Local energies for hard-core bosons on a graph of eight sites and eleven bonds

The bonds ⟨ij⟩ are 1–2, 2–3, 2–4, 2–5, 2–6, 2–7, 2–8, 3–8, 4–7, 5–7, 6–8. N bosons, at most one to a site, have H = Σ [V nᵢnⱼ − t(bᵢ†bⱼ + bⱼ†bᵢ)]. Enclose the lowest eigenvalue E₀ for
  (a) N = 2; t = 1; V = 4
  (b) N = 2; t = 1; V = −2
  (c) N = 2; t = 1; V = −1

Bounds are rounded outwards (lower ones down, upper ones up). Percentages come from the rounded numbers as printed.

(a) No off-diagonal element is positive, so by Perron–Frobenius some ground state is nonnegative and has every symmetry. Up to the site permutations (3 4 6 5)(7 8) and (3 6), the amplitudes (with their weights) are ψ₁ on 11000000 (1), ψ₂ on 10100000 (4), ψ₃ on 10000010 (2), ψ₄ on 01100000 (4), ψ₅ on 01000010 (2), ψ₆ on 00110000 (4), ψ₇ on 00100100 (2), ψ₈ on 00100010 (4), ψ₉ on 00100001 (4), ψ₁₀ on 00000011 (1). The weight w counts the configurations that share an amplitude. H is symmetric for the squared norm Σ wψ², and ⟨H⟩ = Σ wψ(Hψ)/Σ wψ². On the amplitudes, H acts as
  (Hψ)₁ = 4ψ₁ − 4ψ₂ − 2ψ₃
  (Hψ)₂ = −ψ₁ − ψ₃ − ψ₄
  (Hψ)₃ = −ψ₁ − 2ψ₂ − ψ₅
  (Hψ)₄ = −ψ₂ + 4ψ₄ − ψ₅ − 2ψ₆ − ψ₇ − ψ₈ − ψ₉
  (Hψ)₅ = −ψ₃ − 2ψ₄ + 4ψ₅ − 2ψ₈ − 2ψ₉ − ψ₁₀
  (Hψ)₆ = −2ψ₄ − 2ψ₈
  (Hψ)₇ = −2ψ₄ − 2ψ₉
  (Hψ)₈ = −ψ₄ − ψ₅ − 2ψ₆ − ψ₁₀
  (Hψ)₉ = −ψ₄ − ψ₅ − ψ₇ + 4ψ₉
  (Hψ)₁₀ = −2ψ₅ − 4ψ₈
The row sums are −2, −3, −4, −3, −4, −4, −4, −5, 1, −6, so E₀ ≥ −6 (Gershgorin).

For any positive ψ, the lowest level is a weighted average of the entry-by-entry ratios Hψ/ψ, as the overlap of ψ with that nonnegative ground state shows. So the least ratio is a lower bound (Barta), while ⟨H⟩ is an upper bound. ψ = (2, 2, 2, 3, 3, 3, 2, 4, 1, 5) gives Hψ = (−4, −7, −9, −6, −11, −14, −8, −17, −4, −22), with ratios of about −2, −3.5, −4.5, −2, −3.67, −4.67, −4, −4.25, −4, −4.4. The least gives E₀ ≥ −14/3 ≥ −4.6667, and ⟨H⟩ = (−8 − 56 − 36 − 72 − 66 − 168 − 32 − 272 − 16 − 110)/(4 + 16 + 8 + 36 + 18 + 36 + 8 + 64 + 4 + 25) = −836/219 ≤ −3.8173.

ψ = (3, 3, 4, 5, 6, 7, 4, 9, 2, 12) gives Hψ = (−8, −12, −15, −18, −24, −28, −14, −37, −7, −48), with ratios of about −2.67, −4, −3.75, −3.6, −4, −4, −3.5, −4.11, −3.5, −4. The least gives E₀ ≥ −37/9 ≥ −4.1112, and ⟨H⟩ = (−24 − 144 − 120 − 360 − 288 − 784 − 112 − 1332 − 56 − 576)/(9 + 36 + 32 + 100 + 72 + 196 + 32 + 324 + 16 + 144) = −3796/961 ≤ −3.9500.

Hence −4.1112 ≤ E₀ ≤ −3.9500, a gap of 4.1% of the trial energy's depth below the best unsymmetrized configuration (at 0). Numerically (uncertified) E₀ ≈ −3.9639, so the lower bound has 91% of the slack.

(b) Now
  (Hψ)₁ = −2ψ₁ − 4ψ₂ − 2ψ₃
  (Hψ)₂ = −ψ₁ − ψ₃ − ψ₄
  (Hψ)₃ = −ψ₁ − 2ψ₂ − ψ₅
  (Hψ)₄ = −ψ₂ − 2ψ₄ − ψ₅ − 2ψ₆ − ψ₇ − ψ₈ − ψ₉
  (Hψ)₅ = −ψ₃ − 2ψ₄ − 2ψ₅ − 2ψ₈ − 2ψ₉ − ψ₁₀
  (Hψ)₆ = −2ψ₄ − 2ψ₈
  (Hψ)₇ = −2ψ₄ − 2ψ₉
  (Hψ)₈ = −ψ₄ − ψ₅ − 2ψ₆ − ψ₁₀
  (Hψ)₉ = −ψ₄ − ψ₅ − ψ₇ − 2ψ₉
  (Hψ)₁₀ = −2ψ₅ − 4ψ₈
The row sums are −8, −3, −4, −9, −10, −4, −4, −5, −5, −6, so E₀ ≥ −10.

ψ = (2, 1, 2, 3, 4, 2, 2, 2, 2, 3) gives Hψ = (−12, −7, −8, −21, −27, −10, −10, −14, −13, −16), with ratios of about −6, −7, −4, −7, −6.75, −5, −5, −7, −6.5, −5.33. The least gives E₀ ≥ −7, and ⟨H⟩ = (−24 − 28 − 32 − 252 − 216 − 80 − 40 − 112 − 104 − 48)/(4 + 4 + 8 + 36 + 32 + 16 + 8 + 16 + 16 + 9) = −936/149 ≤ −6.2818.

ψ = (8, 5, 6, 16, 20, 8, 8, 10, 10, 13) gives Hψ = (−48, −30, −38, −101, −131, −52, −52, −65, −64, −80), with ratios of about −6, −6, −6.33, −6.31, −6.55, −6.5, −6.5, −6.5, −6.4, −6.15. The least gives E₀ ≥ −6.55, and ⟨H⟩ = (−384 − 600 − 456 − 6464 − 5240 − 1664 − 832 − 2600 − 2560 − 1040)/(64 + 100 + 72 + 1024 + 800 + 256 + 128 + 400 + 400 + 169) ≤ −6.3990.

Hence −6.55 ≤ E₀ ≤ −6.3990, a gap of 3.4% of the trial energy's depth below the best unsymmetrized configuration (at −2). Numerically E₀ ≈ −6.4040, so the lower bound has 97% of the slack.

(c) Now
  (Hψ)₁ = −ψ₁ − 4ψ₂ − 2ψ₃
  (Hψ)₂ = −ψ₁ − ψ₃ − ψ₄
  (Hψ)₃ = −ψ₁ − 2ψ₂ − ψ₅
  (Hψ)₄ = −ψ₂ − ψ₄ − ψ₅ − 2ψ₆ − ψ₇ − ψ₈ − ψ₉
  (Hψ)₅ = −ψ₃ − 2ψ₄ − ψ₅ − 2ψ₈ − 2ψ₉ − ψ₁₀
  (Hψ)₆ = −2ψ₄ − 2ψ₈
  (Hψ)₇ = −2ψ₄ − 2ψ₉
  (Hψ)₈ = −ψ₄ − ψ₅ − 2ψ₆ − ψ₁₀
  (Hψ)₉ = −ψ₄ − ψ₅ − ψ₇ − ψ₉
  (Hψ)₁₀ = −2ψ₅ − 4ψ₈
The row sums are −7, −3, −4, −8, −9, −4, −4, −5, −4, −6, so E₀ ≥ −9.

ψ = (3, 2, 3, 5, 6, 3, 3, 4, 3, 5) gives Hψ = (−17, −11, −13, −29, −38, −18, −16, −22, −17, −28), with ratios of about −5.67, −5.5, −4.33, −5.8, −6.33, −6, −5.33, −5.5, −5.67, −5.6. The least gives E₀ ≥ −19/3 ≥ −6.3334, and ⟨H⟩ = (−51 − 88 − 78 − 580 − 456 − 216 − 96 − 352 − 204 − 140)/(9 + 16 + 18 + 100 + 72 + 36 + 18 + 64 + 36 + 25) = −2261/394 ≤ −5.7385.

ψ = (8, 6, 7, 16, 20, 10, 9, 12, 10, 15) gives Hψ = (−46, −31, −40, −93, −118, −56, −52, −71, −55, −88), with ratios of about −5.75, −5.17, −5.71, −5.81, −5.9, −5.6, −5.78, −5.92, −5.5, −5.87. The least gives E₀ ≥ −71/12 ≥ −5.9167, and ⟨H⟩ = (−368 − 744 − 560 − 5952 − 4720 − 2240 − 936 − 3408 − 2200 − 1320)/(64 + 144 + 98 + 1024 + 800 + 400 + 162 + 576 + 400 + 225) ≤ −5.7662.

Hence −5.9167 ≤ E₀ ≤ −5.7662, a gap of 3.2% of the trial energy's depth below the best unsymmetrized configuration (at −1). Numerically E₀ ≈ −5.7732, so the lower bound has 95% of the slack.